Inner projections for a two-electron quantum dot

Two electrons in ℝ² have H = ½(p₁² + p₂² + r₁² + r₂²) + V in oscillator units, with V = 2/r at distance r. In effective atomic units that is ω = 1/4. E is the lowest level with relative angular momentum 4 (a singlet) and an unexcited centre of mass.

Bounds are rounded outwards (lower ones down, upper ones up). Gaps come from the printed numbers.

Write the state as f(r) times the free r⁴ exp(−r²/4). On f, H = 6 + K + V, and means ⟨…⟩ have the weight r⁹ exp(−r²/2). Here Krᵏ = k rᵏ − k(k + 8) rᵏ⁻², so Kr = −9/r + r and Kr² = −20 + 2r². Its levels are 0, 2, 4, … ⟨Krᵏ⟩ = 0 and ⟨r⟩ = μ = (315/128)√(π/2) ≈ 3.084328 give ⟨r⁻¹⟩ = (1/9)μ, ⟨r²⟩ = 10, ⟨r³⟩ = 11μ, ⟨r⁴⟩ = 120 and ⟨r⁵⟩ = 143μ.

Schwarz's inequality gives V ≥ |g⟩⟨g|/⟨g²/V⟩ for any g. Choosing g = (K − ε)f makes this weaker repulsion solvable: it lifts as many of K's levels above ε as the quadratic form G = ⟨fg⟩ + ⟨g²/V⟩ has negative directions. Try f = 1 + (2/9)r, with Kf = −2/r + (2/9)r and 1/V = r/2:
⟨f²⟩ = ⟨1 + (4/9)r + (4/81)r²⟩ = 1 + (4/9)μ + 40/81 = 121/81 + (4/9)μ
⟨f Kf⟩ = ⟨−2/r − 4/9 + (2/9)r + (4/81)r²⟩ = −(2/9)μ − 4/9 + (2/9)μ + 40/81 = 4/81
⟨rf²⟩ = ⟨r + (4/9)r² + (4/81)r³⟩ = μ + 40/9 + (44/81)μ = 40/9 + (125/81)μ
⟨rf Kf⟩ = ⟨−2 − (4/9)r + (2/9)r² + (4/81)r³⟩ = −2 − (4/9)μ + 20/9 + (44/81)μ = 2/9 + (8/81)μ
⟨r(Kf)²⟩ = ⟨4/r − (8/9)r + (4/81)r³⟩ = (4/9)μ − (8/9)μ + (44/81)μ = (8/81)μ.
So G ≈ 0.20170 − 3.3915ε + 4.6021ε², negative from 0.065 to 0.672. Hence E − 6 ≥ 0.671. This f has the exact cusp, so (K + V)f = 4/9 + (2/9)r, with mean 0.67314 and variance 0.000904. Temple's bound with the free level 2 is 0.672.

At ε = 0.672, one level must be lifted:
f = 1 + 0.2r − 0.0046r²
g = −1.8/r − 0.58 + 0.0656r − 0.0061088r²
⟨fg⟩ ≈ ⟨−1.8/r − 0.94 − 0.04212r + 0.0096792r² − 0.0015235r³ + 0.0000281r⁴⟩ ≈ −1.6383
⟨g²/V⟩ ≈ ⟨1.62/r + 1.044 + 0.05012r − 0.027052r² + 0.0056948r³ − 0.00040074r⁴ + 0.000018659r⁵⟩ ≈ 1.6366.
G ≈ −0.0017 < 0, so E − 6 ≥ 0.672. Bazley's projection on 1, 2, 4, 8 and 16 of K's eigenfunctions gives 0.648, 0.6688, 0.67225, 0.672658 and 0.6726928.

Building f from the first n of 1, r, r², …, with Rayleigh–Ritz in the same, encloses E − 6. Gaps are relative to V's shift of this level, about 0.673.
n | lower | upper | gap | time
2 | 0.67260 | 0.67272 | 0.018% | 6 ms
3 | 0.6726937 | 0.6726955 | 0.00027% | 8 ms
4 | 0.672695208 | 0.672695252 | 6.5×10⁻⁶% | 9 ms
So 6.672695208 ≤ E ≤ 6.672695252.